XY triangular prism of six spins with a staggered mode

With Pauli matrices X, Y, Z, and no cut-off on the quanta, whose energy is the unit,
H = h + a†a + gV(a + a†), g = 0.4,
h = 0.5(X₁X₂ + Y₁Y₂ + X₁X₃ + Y₁Y₃ + X₁X₄ + Y₁Y₄ + X₂X₃ + Y₂Y₃ + X₂X₅ + Y₂Y₅ + X₃X₆ + Y₃Y₆ + X₄X₅ + Y₄Y₅ + X₄X₆ + Y₄Y₆ + X₅X₆ + Y₅Y₆),
V = Z₁ − Z₂ − Z₃ − Z₄ + Z₅ + Z₆.
Enclose the lowest energy E.

Bounds are rounded outwards (lower ones down, upper ones up). Gaps come from the printed numbers.

h has the lowest level −4.236. With |A|² = A†A, dropping |a + gV|² leaves h − 0.16V² ≥ −7.342, where
V² = 6 − 2(Z₁Z₂ + Z₁Z₃ + Z₁Z₄ − Z₁Z₅ − Z₁Z₆ − Z₂Z₃ − Z₂Z₄ + Z₂Z₅ + Z₂Z₆ − Z₃Z₄ + Z₃Z₅ + Z₃Z₆ + Z₄Z₅ + Z₄Z₆ − Z₅Z₆).
The bound ignores the commutators
C = [h, V] = 2i(X₁Y₂ − Y₁X₂ + X₁Y₃ − Y₁X₃ + X₁Y₄ − Y₁X₄ − X₂Y₅ + Y₂X₅ − X₃Y₆ + Y₃X₆ − X₄Y₅ + Y₄X₅ − X₄Y₆ + Y₄X₆),
D = [V, C] = −8(X₁X₂ + Y₁Y₂ + X₁X₃ + Y₁Y₃ + X₁X₄ + Y₁Y₄ + X₂X₅ + Y₂Y₅ + X₃X₆ + Y₃Y₆ + X₄X₅ + Y₄Y₅ + X₄X₆ + Y₄Y₆),
C†C = 56 − 8(Z₁Z₂ + Z₁Z₃ + Z₁Z₄ − X₂X₃ − Y₂Y₃ + Z₂Z₅ + Z₃Z₆ + Z₄Z₅ + Z₄Z₆ − X₅X₆ − Y₅Y₆) + 16(X₁X₅ + Y₁Y₅ + X₁X₆ + Y₁Y₆ + X₂X₄ + Y₂Y₄ + X₃X₄ + Y₃Y₄) − 8(X₁X₂Y₃Y₅ − X₁Y₂Y₃X₅ − Y₁X₂X₃Y₅ + Y₁Y₂X₃X₅ + X₁Y₂X₃Y₆ − X₁Y₂Y₃X₆ − Y₁X₂X₃Y₆ + Y₁X₂Y₃X₆ + X₁X₂Y₄Y₅ + X₁Y₂X₄Y₅ + Y₁X₂Y₄X₅ + Y₁Y₂X₄X₅ + X₁Y₂X₄Y₆ − X₁Y₂Y₄X₆ − Y₁X₂X₄Y₆ + Y₁X₂Y₄X₆ + X₁Y₃X₄Y₅ − X₁Y₃Y₄X₅ − Y₁X₃X₄Y₅ + Y₁X₃Y₄X₅ + X₁X₃Y₄Y₆ + X₁Y₃X₄Y₆ + Y₁X₃Y₄X₆ + Y₁Y₃X₄X₆ − X₂X₃Y₅Y₆ + X₂Y₃Y₅X₆ + Y₂X₃X₅Y₆ − Y₂Y₃X₅X₆ − X₂X₄Y₅Y₆ + X₂Y₄Y₅X₆ + Y₂X₄X₅Y₆ − Y₂Y₄X₅X₆ − X₃X₄Y₅Y₆ + X₃Y₄X₅Y₆ + Y₃X₄Y₅X₆ − Y₃Y₄X₅X₆) + 16(X₁Y₂Y₄X₅ + Y₁X₂X₄Y₅ + X₁Y₃Y₄X₆ + Y₁X₃X₄Y₆).

Eigenstates have ⟨[H, Va]⟩ = ⟨(C − V)a − gV²⟩ = 0. Adding cg times this and its adjoint turns the square into |a + g(1 − c)V − gcC|², and leaves h − g²[(1 + c²)V² − c(1 − c)D + c²C†C]. Its lowest level, a lower bound on E for any c, is at least −7.134 at c = 0.03, −7.022 at 0.05, −6.836 at 0.1, −6.926 at 0.15 and −7.425 at 0.2 (near the best of eleven values tried, 20 ms in all). For c = 0.1 the operator is
h − 0.1616V² + 0.0144D − 0.0016C†C.

The adiabatic bound works with the coordinate q = (a + a†)/2 instead. The zero-point energy of an oscillator of frequency κ gives a†a ≥ (1 − κ²)q² − (1 − κ)/2, and what is left can be minimized at each q. The lowest level of h + 0.8qV is concave in q, so it lies above its chords, and its slope is at most 4.8 in size. At q = 0, ±0.4, …, ±2.8 it is at least −4.237, −4.684, −5.787, −7.234, −8.856, −10.575, −12.351, −14.163. With κ = 0.05 the worst piece is −1.695 − 4.44q + 0.9975q² − 0.475, at q ≈ 2.226, so E ≥ −7.111. A finer and wider grid gives −7.105 at κ = 0.05, and a coherent state at q = 2.2 gives E ≤ −6.616.

Ritz gives −4.751 with 1 quantum, −5.137 with 2, −5.837 with 4, −6.507 with 8 and −6.65196 with 16. From below, E ≥ x if every 64×64 pivot Fₙ = h + n − x − (n + 1)g²VFₙ₊₁⁻¹V is positive, where a completed square shows Fₙ ≥ n/2 for large n. With that and Ritz at 39 quanta, E is in [−6.6521895, −6.6521894] (0.2 s). Relative to the shift from h's level (≈ 2.42) the gaps are 29% (square), 7.6% (commutator) and 19% (adiabatic).

uncertified means | h | V² | D | C†C
lowest level at c = 0 | −2.98 | 27.26 | 48.28 | 48.12
at c = 0.1 | −2.41 | 30.33 | 38.51 | 51.49
Ritz state, with ⟨a†a⟩ ≈ 4.8 | −1.74 | 32.15 | 28.08 | 111.21

As g varies, with the lower bounds on the left:
g | square | commutator (c) | adiabatic (κ) | E | coherent state
0.1 | −4.354 | −4.297 (0.2) | −4.287 (0.9) | [−4.271, −4.270] | −4.236
0.2 | −4.760 | −4.512 (0.2) | −4.470 (0.55) | [−4.400, −4.399] | −4.236
0.3 | −5.650 | −5.097 (0.2) | −5.175 (0.1) | [−4.864, −4.863] | −4.704
0.4 | −7.342 | −6.836 (0.1) | −7.105 (0.05) | [−6.653, −6.652] | −6.616
0.6 | −13.655 | −13.415 (0.05) | −13.854 (0) | [−13.361, −13.360] | −13.351
0.8 | −23.413 | −23.293 (0.03) | −23.764 (0) | [−23.267, −23.266] | −23.263